A one-dimensional cluster A₂BC with contact forces

The real line holds two bosons A of mass 4, one particle B of mass 1 and a fixed centre C. H = Σpᵢ²/2mᵢ + Σgᵢⱼδ(xᵢ − xⱼ) over six pairs (ħ = 1), where g(AA) = −1, g(AB) = −1, g(AC) = −1 and g(BC) = −1. Is A₂BC stable, and where is the bottom E of its spectrum?

Decimal bounds, including those on the margin of stability, are rounded outwards (lower ones down, upper ones up). Percentages come from the printed bounds.

A pair of reduced mass μ has the cusp exp(−κ|x|), with κ = −μg: κ(AA) = 1 × 2 = 2, κ(AB) = 1 × 4/5 = 4/5, κ(AC) = 1 × 4 = 4 and κ(BC) = 1 × 1 = 1. So A₂ is bound at −½ × 2 × 1 = −1, AB is bound at −½ × 4/5 × 1 = −2/5, AC is bound at −½ × 4 × 1 = −2 and BC is bound at −½ × 1 × 1 = −1/2.

Share each particle's kinetic energy equally among its attractive pairs (three for A, three for B), which then have reduced masses μ(AA) = 6, μ(AB) = 12/5, μ(AC) = 12 and μ(BC) = 3. That gives E ≥ −Σμg²/2 = −189/10 = −18.9000.

Barta: E is at least the least Hψ/ψ of any positive ψ. The product ψ of the six cusps cancels every δ, and decays in each gap at the rate a = Σκ of the pairs spanning it. With vᵢ = −∂ᵢ ln ψ/mᵢ, the six orderings up to reflection have
ordering | a | v | Hψ/ψ = −Σ½mv² | probability, rounded to sum to 1
AABC | 34/5, 48/5, 9 | −17/10, −7/10, 3/5, 0 | −289/50 − 49/50 − 9/50 = −347/50 | 0.0676
AACB | 34/5, 48/5, 13/5 | −17/10, −7/10, 0, 13/5 | −289/50 − 49/50 − 169/50 = −507/50 | 0.2339
ABAC | 34/5, 39/5, 9 | −17/10, −1, −3/10, 0 | −289/50 − 1/2 − 9/50 = −323/50 | 0.0831
ABCA | 34/5, 39/5, 34/5 | −17/10, −1, 0, 17/10 | −289/50 − 1/2 − 289/50 = −603/50 | 0.1101
ACAB | 34/5, 39/5, 13/5 | −17/10, 0, 13/10, 13/5 | −289/50 − 169/50 − 169/50 = −627/50 | 0.2878
BAAC | 13/5, 39/5, 9 | −13/5, −13/10, −3/10, 0 | −169/50 − 169/50 − 9/50 = −347/50 | 0.2175
The least value, in ACAB, proves E ≥ −627/50 = −12.5400. The probabilities go as 1/Πa, and averaging with their unrounded values gives E ≤ −139245/14174 ≤ −9.8239.

The v need not be a gradient. Squaring ∂ᵢ + mᵢvᵢ proves E ≥ −max Σ½mv² whenever the separation speeds of two neighbours, before and after their exchange, add up to at least −2g: 2 for AA, 2 for AB, 2 for AC and 2 for BC. The centre C keeps v = 0. The optimum rounds to this, with v reversed and negated in mirror images.
ordering | v | Σ½mv²
AABC | −2.01, −1.01, 0.23, 0 | 10.14685
AACB | −1.78, −0.78, 0, 2.23 | 10.04005
ABAC | −2.04, −1.37, −0.61, 0 | 10.00585
ABCA | −1.69, −1, 0, 1.39 | 10.0764
ACAB | −1.4, 0, 1.22, 2.53 | 10.09725
BAAC | −2.93, −1.6, −0.6, 0 | 10.13245
In ACAB, for instance, AC has 1.4 + 0.6 = 2 with CAAB, CA has 1.22 + 0.78 = 2 with AACB and AB has 1.31 + 0.69 = 2 with ACBA. Hence E ≥ −10.14685.

For an upper bound, let the rate in a gap depend freely on the two groups that it separates: a = 6.6 for A–ABC, 2.5 for B–A₂C, 10.1 for C–A₂B, 10.1 for A₂–BC and 7.8 for AB–AC.
ordering | probability, rounded to sum to 1 | v | Σ½mv² | contacts Σga
AABC | 0.0590 | −1.65, −0.875, 0, 0 | 6.976 | −6.6 − 10.1 − 10.1 = −26.8
AACB | 0.2381 | −1.65, −0.875, 0, 2.5 | 10.10 | −6.6 − 10.1 − 2.5 = −19.2
ABAC | 0.0763 | −1.65, −1.2, −0.575, 0 | 6.826 | −6.6 − 7.8 − 10.1 = −24.5
ABCA | 0.1168 | −1.65, −1.2, 0, 1.65 | 11.61 | −6.6 − 7.8 − 6.6 = −21
ACAB | 0.3083 | −1.65, 0, 1.325, 2.5 | 12.08 | −6.6 − 7.8 − 2.5 = −16.9
BAAC | 0.2015 | −2.5, −1.325, −0.575, 0 | 7.298 | −2.5 − 7.8 − 10.1 = −20.4
The unrounded entries give E ≤ −9.9063, and sums of 3, 8 and 24 such functions, with identical particles told apart and then symmetrized, give −9.9486, −9.9692 and −9.9905 (1.4 s).

Against E ≤ −9.9905, relative gaps are 89% for shared kinetic energy, 26% for Barta and 0.93% for the unrounded v, whose bound is −10.0830 (20 ms). Uncertified, the optimum's multipliers (and the trial state) give probability 0.347 (0.324) to ACAB, 0.250 (0.245) to AACB and 0.167 (0.184) to BAAC, the trial state's three likeliest orderings, while ⟨δ⟩ is 3.71 (3.63) for AA, 1.93 (1.90) for AB, 5.23 (5.22) for AC and 2.12 (2.10) for BC.

The same bound on the fragments gives thresholds of at least −6.7600 for B + A₂C, at least −3.6358 for A + ABC, −12/5 for AB + AC, at least −2.3385 for C + A₂B and −3/2 for A₂ + BC. So A₂BC is stable, by at least 3.2305, or about 32% of |E|.